Is there a gap in a qubit chain with the moves 010 ↔ 100 and 011 ↔ 110?

Each site of an infinite chain has the states |0⟩, |1⟩, and H = Σhᵢ, where hᵢ acts on 3 consecutive sites as P₁ + P₂ + P₃, with orthogonal projectors on
P₁: 2|010⟩ − 3|100⟩
P₂: 2|011⟩ − |110⟩
P₃: the span of |101⟩, |111⟩
Bound Δ, the infimum of the positive spectrum over all finite defects and domain walls between zero-energy states.

All bounds are rounded outwards (lower ones down, upper ones up). The percentage width comes from the printed bounds, as does the percentage after “at least”, which is rounded down.

The moves conserve the count N(1). Up to period 3, the repeating pattern on which no term acts is 0.

Upper bounds. H maps a finite defect in such patterns only to other shapes and positions of it, and any positive level among these is at least Δ (z is the Bloch phase per step, tried at ±1). A search of hundreds of defects for low levels gave this example:
- …000 1 000… only hops, in steps of 1. On it 13H = 13 − 6z − 6z⁻¹. At z = 1 this is 1/13.

On 4 sites, h₁+h₂ splits the strings on which it acts into connected classes:
0010 0100 1000: [[4,−6,0], [−6,13,−6], [0,−6,9]]/13, eigenvalues 0, 7/13, 19/13
0011 0110 1010 1100: [[52,−26,0,0], [−26,65,0,−26], [0,0,85,−30], [0,−26,−30,58]]/65, characteristic polynomial 325x⁴ − 1300x³ + 1753x² − 906x + 144, eigenvalues 0.286, 0.689, 1.31, 1.71
0101 1001: [[17,−6], [−6,9]]/13, characteristic polynomial 13x² − 26x + 9, eigenvalues (13 − 2√13)/13, (13 + 2√13)/13
0111 1101 (and 1 more with this spectrum): [[9,−2], [−2,6]]/5, eigenvalues 1, 2
1111: 2

On 5 sites, h₁+h₂+h₃ has these lowest classes:
00010 00100 01000 10000: [[4,−6,0,0], [−6,13,−6,0], [0,−6,13,−6], [0,0,−6,9]]/13, characteristic polynomial x(x − 1)(169x² − 338x + 97), eigenvalues 0, (13 − 6√2)/13, 1, (13 + 6√2)/13
00011 00110 01010 01100 10010 10100 11000: [[52,−26,0,0,0,0,0], [−26,65,0,−26,0,0,0], [0,0,105,−30,−30,0,0], [0,−26,−30,110,0,0,−26], [0,0,−30,0,65,−30,0], [0,0,0,0,−30,130,−30], [0,0,0,−26,0,−30,58]]/65, eigenvalues 0.346, 0.511, 0.800, 1.15, …
00101 01001 10001: [[17,−6,0], [−6,13,−6], [0,−6,9]]/13, characteristic polynomial (x − 1)(169x² − 338x + 81), eigenvalues (13 − 2√22)/13, 1, (13 + 2√22)/13
00111 01101 10101 11001: [[117,−26,0,0], [−26,130,0,−26], [0,0,150,−30], [0,−26,−30,58]]/65, characteristic polynomial 325x⁴ − 2275x³ + 5618x² − 5644x + 1848, eigenvalues 0.635, 1.54, 2.31, 2.51
01011 01110 10011 10110 11010 11100: [[137,−26,−30,0,0,0], [−26,130,0,0,−26,0], [−30,0,97,−26,0,0], [0,0,−26,130,0,−26], [0,−26,0,0,98,−30], [0,0,0,−26,−30,123]]/65, characteristic polynomial (5x − 8)(5x − 12)(325x⁴ − 2275x³ + 5633x² − 5809x + 2118), eigenvalues 0.934, 1.19, 8/5, 2.16, …

A short certificate, checked exactly, is M = 0.3{h₁,h₂} + 0.7{h₂,h₃} + {h₁,h₃} + ΣᵢΣ_P aᵢ(P) Pᵢ ≥ 0, where h = ΣP:
projector | a₁, a₂, a₃ | 1 − Σa
P₁ | 0.15, 0.45, 0.33 | 0.07
P₂ | 0, 0.6, 0.33 | 0.07
P₃ | 0.1, 0.3, 0.53 | 0.07
The anticommutators have total weight 1 at each distance up to 2, as in H², and farther terms commute and have products ≥ 0. So the translates of M add up to at most H² − 0.07H, and Δ ≥ 0.07.

Lower bounds. Let εₘ be the least nonzero level of m consecutive terms with open ends. Terms more than 2 apart commute, so their products are ≥ 0, and ‖h‖ ≤ 1. Squaring the block and adding its translates, as Knabe did, then gives Δ ≥ (mεₘ − 2²)/(m − 2), which no length below makes positive. More flexibly, a semidefinite program makes Σᵢⱼhᵢhⱼ/(m − |i − j|) − γΣhᵢ/m + Y⊗1 − 1⊗Y ≥ 0 on the block, where Y acts on the excited states of m − 1 terms, within each class of strings that they connect. Over all translates Y cancels and only distant products are missing, so H² ≥ γH and Δ ≥ γ.
m | largest matrix | εₘ ≥ | in the class of | unknowns in Y | γ | seconds
3 | 7 | 0.2783 | 00101 | 23 | 0.0769230 | 0.06
4 | 13 | 0.2065 | 000101 | – | not run | 0.01
5 | 24 | 0.1683 | 0000101 | – | not run | 0.01
6 | 46 | 0.1454 | 00000101 | – | not run | 0.02
7 | 86 | 0.1304 | 000000101 | – | not run | 0.05
8 | 166 | 0.1199 | 0000000101 | – | not run | 0.1
9 | 314 | 0.1123 | 00000000101 | – | not run | 0.3

What mattered at m = 3. Each version of that inequality is limited by a worst block state (uncertified), whose products at distance 0, 1, … add up to about the best γ, in units of its energy. With Y = 0 it has 21, 50, 29% of its energy on successive terms, whereas Y forces equal shares.
version | % of its energy in the leading parts of h | products by distance | γ
Y = 0 | P₁: 70, P₃: 30 | 1.000, −1.082, ≈0 | none
full | P₁: 100 | 1.0000, −0.9231, ≈0 | 0.0769230

So 0.0769230 ≤ Δ ≤ 1/13, a width of under 0.001% of the upper bound. The level ε₉ exceeds Δ by at least 45%.